Effective mass along ∇x from the ground state's density, in a tetragonal lattice with space group P4̄n2

In the infinite continuum, H = −∇² + (∇²√ρ)/√ρ has ground state √ρ, where

ρ = 1 − 0.15 C₁ − 0.4 C₂ − 0.5 C₃
C₁ = cos x cos z + cos y cos z
C₂ = cos x sin z − cos y sin z
C₃ = sin x sin y sin z

The coordinates are the phases of the reciprocal basis vectors, in which ∇² = ∂x² + ∂y² + 0.25∂z². For small k along ∇x the lowest band is φ|k|². Bound φ = m/m*, which is also a mean-field condensate's superfluid fraction at this density.

Bounds are rounded outwards (lower ones down, upper ones up). Percentages come from the printed numbers.

For periodic u, the state √ρ exp(iκ(x + u)) has energy κ²J, where J = ⟨ρ|∇(x + u)|²⟩ is a mean over the cell. The best u is exact to order κ², so φ = min J. Subdividing the cell proves 0.17 ≤ ρ ≤ 1.83, so φ ≥ 0.17. By Cauchy–Schwarz, any conserved current also gives a lower bound. A uniform one gives φ ≥ 1/⟨1/ρ⟩ ≥ 0.83, and straight streamlines (Leggett) the mean of each line's harmonic mean, φ ≥ 0.91. At fixed x, ρ averages to 1, so no u(x) improves on φ ≤ 1.

Any u has a residual r = ∇·ρ∇(x + u), and correcting it would lower J by exactly ⟨r (−∇·ρ∇)⁻¹ r⟩. Replacing ρ there by its extremes puts the minimum between J − R/0.17 and J − R/1.83, where R = ⟨r (−∇²)⁻¹ r⟩. These 20 waves are needed, with −∇²f = tf:

wave | t | mean square
f₁ = sin x sin z | 1.25 | 1/4
f₂ = sin x cos z | 1.25 | 1/4
f₃ = cos x sin y sin z | 2.25 | 1/8
f₄ = sin y | 1 | 1/2
f₅ = sin x cos y | 2 | 1/4
f₆ = sin y sin 2z | 2 | 1/4
f₇ = sin y cos 2z | 2 | 1/4
f₈ = sin x cos y sin 2z | 3 | 1/8
f₉ = sin x cos y cos 2z | 3 | 1/8
f₁₀ = sin 2x | 4 | 1/2
f₁₁ = cos 2x sin y | 5 | 1/4
f₁₂ = sin 2x sin 2z | 5 | 1/4
f₁₃ = sin 2x cos 2z | 5 | 1/4
f₁₄ = cos x sin 2y | 5 | 1/4
f₁₅ = cos 2x sin y sin 2z | 6 | 1/8
f₁₆ = cos 2x sin y cos 2z | 6 | 1/8
f₁₇ = cos x sin 2y sin 2z | 6 | 1/8
f₁₈ = cos x sin 2y cos 2z | 6 | 1/8
f₁₉ = sin 2x cos 2y | 8 | 1/4
f₂₀ = sin 2x cos 2y cos 2z | 9 | 1/8

∇x·∇C₁ = −f₂, ∇x·∇C₂ = −f₁ and ∇x·∇C₃ = f₃. So u = 0 has r = 0.4 f₁ + 0.15 f₂ − 0.5 f₃ and R = 0.4²×(1/4)/1.25 + 0.15²×(1/4)/1.25 + 0.5²×(1/8)/2.25 ≈ 0.05039, giving 0.703 ≤ φ ≤ 0.973, which gains nothing from below. Next vary u in f₁, f₂ and f₃.

−∇·(C₁∇f₁) = (3/4) f₈ + (5/8) f₁₂
−∇·(C₂∇f₁) = −(1/2) f₅ + (3/4) f₉ + (1/2) f₁₀ − (5/8) f₁₃
−∇·(C₃∇f₁) = −(1/8) f₇ − (1/2) f₁₁ + (5/8) f₁₆
−∇·(C₁∇f₂) = (1/2) f₅ + (3/4) f₉ + (1/2) f₁₀ + (5/8) f₁₃
−∇·(C₂∇f₂) = −(3/4) f₈ + (5/8) f₁₂
−∇·(C₃∇f₂) = (1/8) f₆ − (5/8) f₁₅
−∇·(C₁∇f₃) = (3/8) f₆ + (7/8) f₁₅ + (7/8) f₁₇
−∇·(C₂∇f₃) = (1/4) f₄ − (3/8) f₇ + (3/4) f₁₁ − (3/4) f₁₄ − (7/8) f₁₆ + (7/8) f₁₈
−∇·(C₃∇f₃) = (1/4) f₁₀ − (5/16) f₁₃ − (1/2) f₁₉ + (9/16) f₂₀

With coefficients c₁, c₂ and c₃, J = 1 − 0.2 c₁ − 0.075 c₂ + 0.125 c₃ + 0.3125 c₁² + 0.3125 c₂² + 0.28125 c₃². Near its minimum, u = 0.32 f₁ + 0.12 f₂ − 0.22 f₃ has J ≈ 0.9496 and
r = −0.005 f₃ − 0.022 f₄ − 0.055 f₅ − 0.004875 f₆ + 0.013 f₇ + 0.1095 f₉ + 0.0455 f₁₀ − 0.146 f₁₁ + 0.06 f₁₂ − 0.034375 f₁₃ + 0.066 f₁₄ − 0.066375 f₁₅ + 0.177 f₁₆ − 0.028875 f₁₇ − 0.077 f₁₈ + 0.055 f₁₉ − 0.061875 f₂₀.
Then R ≈ 0.00396 (its largest parts being 27% from f₁₁, 16% from f₁₆ and 13% from f₉), so 0.926 ≤ φ ≤ 0.948. The best u has the symmetry of ∇x·∇ρ, and all such waves up to a cutoff give:

symmetrized waves in u | J ≤ | φ ≥ | φ ≤ | width/(1 − φ) | time
8 with t ≤ 2.25 | 0.949 | 0.928 | 0.948 | 36% | 6 ms
23 with t ≤ 5 | 0.9465 | 0.9377 | 0.9457 | 14% | 2 ms
55 with t ≤ 9 | 0.9449 | 0.9428 | 0.9447 | 3.4% | 15 ms
123 with t ≤ 15.25 | 0.94446 | 0.94402 | 0.94442 | 0.72% | 9 ms
280 with t ≤ 26 | 0.944365 | 0.944298 | 0.944359 | 0.11% | 38 ms
454 with t ≤ 36.25 | 0.944351 | 0.944332 | 0.944350 | 0.032% | 31 ms

So 1.058929 ≤ m*/m ≤ 1.058950. Second order in ρ − 1 gives 1 − 0.05039, which is provably too high, by about 9.5% of 1 − φ. Along ∇z, φ lies in [0.9768, 0.9769], so that direction is lighter.

Changing the modulation gives:

ρ | second order | certified φ
1 − 0.075 C₁ − 0.2 C₂ − 0.25 C₃ | 0.9874 | [0.9871, 0.9872]
1 − 0.4 C₂ − 0.5 C₃ | 0.9541 | [0.9492, 0.9493]
1 − 0.15 C₁ − 0.5 C₃ | 0.9816 | [0.9811, 0.9812]
1 − 0.15 C₁ − 0.4 C₂ | 0.9635 | [0.9610, 0.9611]